How low can the lattice energy of rigid-ion NaScO₂ be, over all crystal structures?

Ions are modelled as classical hard spheres with central point charges: Na⁺ of radius 1 Å, Sc³⁺ of radius 0.75 Å and O²⁻ of radius 1.4 Å. Two ions that don't overlap have the energy Z_i Z_j/r, with r in Å, so the unit is e²/(4πε₀ Å), about 14.4 eV. The radii only define a model, which needn't reproduce a real compound. Bound E₀, the infimum of the Ewald energy per formula unit over all periodic arrangements with the composition NaScO₂, at any density and with any cell.

Bounds are rounded outwards (lower ones down, upper ones up), and the separate crystals' energies up. Gaps come from the printed bounds, as does the final percentage saved, which is rounded up.

Onsager spreads each charge over its ion's surface. By Newton's theorem no pair energy changes, and the total with the self-energies Z²/(2R) is a nonnegative field energy. So E₀ ≥ −(1/1 + 9/0.75 + 8/1.4)/2 ≈ −(1 + 12 + 5.7143)/2 ≥ −9.36. Shells of like sign may overlap, since that only lowers their repulsion. So the cations' shells can grow by δ if the anions' shrink by δ. The best δ solves 1/(1 + δ)² + 9/(0.75 + δ)² = 8/(1.4 − δ)², and δ = 0.38 gives E₀ ≥ −(1/1.38 + 9/1.13 + 8/1.02)/2 ≈ −(0.7246 + 7.9646 + 7.8431)/2 ≥ −8.27.

The contact distances are Na–Na 2, Na–Sc 1.75, Na–O 2.4, Sc–Sc 1.5, Sc–O 2.15, O–O 2.8, and the radius ratios are 0.71 and 0.54. Each structure type (or its antitype) below has its free parameters tuned within a range and is shrunk until ions touch. Only the nearest shells are listed.
type | O around Na | O around Sc | touching, to 0.5% | volume (Å³) | E, at most
α-NaFeO₂ (c/a = 4.64) | 6 at 2.40, 2 at 3.56 | 6 at 2.15, 6 at 3.91 | Na–O, Sc–O, O–O | 46.6 | −6.944
γ-LiFeO₂ (c/a = 1.9) | 6 at 2.40–2.41, 8 at 4.02 | 2 at 2.15, 4 at 2.40 | Na–O, Sc–O | 52.4 | −6.549
chalcopyrite (c/a = 2.1) | 4 at 2.40, 4 at 4.09 | 4 at 2.15, 4 at 4.23 | Na–O, Sc–O | 71.7 | −6.484
The first is R-3m (hexagonal axes) with a = 3.266 and c/a = 4.638, Na at (0, 0, 0), Sc at (0, 0, 1/2), O at (0, 0, 0.235). Separate crystals, (1/2) Na₂O (fluorite type, −2.099 each) + (1/2) Sc₂O₃ (corundum type, −11.621 each), give −6.860.
The α-NaFeO₂ type lies 1.326 above the better smearing bound. No shells overlap in it, so all of that is field energy.

More generally, replace each pair energy by a smooth h_ij(r) that is no larger beyond contact. If the matrix of Fourier transforms ĥ_ij(k) is positive semidefinite, the sum of h over all pairs and self-pairs is a sum of squares over k, so E₀ ≥ −[h_NaNa(0) + h_ScSc(0) + 2h_OO(0)]/2. A semidefinite program takes h_ij as a Gaussian-smoothed pair energy plus a polynomial in r² times a Gaussian, and interval arithmetic verifies it. Its dual is the relaxed optimum, a set of neighbour shells (uncertified, and counted only above 0.02 neighbours) that no crystal need have. Gaps are relative to the best lattice energy found.
method | O touching Na | O touching Sc | h_NaNa(0), h_ScSc(0), h_OO(0) | lower bound | gap | seconds (per Gaussian width)
ionic radii | – | – | 1.000, 12.000, 2.857 | −9.36 | 35% | –
shifted radii | – | – | 0.725, 7.965, 3.922 | −8.27 | 19% | –
degree 3 | 3.24 | 10 | 0.659, 6.911, 3.686 | −7.471 | 7.6% | 1.3
degree 7 | 2.74 | 9.29 | 0.6028, 6.4390, 3.8203 | −7.342 | 5.7% | 2.3
degree 15 | 2.74 | 9.14 | 0.596, 6.343, 3.850 | −7.320 | 5.4% | 4.0
degree 23 | 2.74 | 9.13 | 0.596, 6.347, 3.848 | −7.320 | 5.4% | 8.3
So −7.320 ≤ E₀ ≤ −6.944.

nearest shells | relaxed optimum | α-NaFeO₂ type
Na around Na | 76.2 at 8.58 | 6 at 3.27, 6 at 5.39
Sc around Na | 3.38 at 3.30, 2.42 at 4.70 | 6 at 3.15, 6 at 4.54
O around Na | 2.74 at 2.40, 2.26 at 4.00 | 6 at 2.40, 2 at 3.56
Sc around Sc | 10.9 at 3.03, 8.45 at 4.41 | 6 at 3.27, 6 at 5.39
O around Sc | 9.13 at 2.15, 8.28 at 3.70 | 6 at 2.15, 6 at 3.91
O around O | 10.9 at 2.80, 15.6 at 4.25 | 3 at 2.80, 6 at 3.27
Without the hard cores between like charges, the bound falls to −7.376, and the optimum has O–O pairs at 2.68.

So forming NaScO₂ from the separate crystals above can save at most 6.8% of their lattice energy.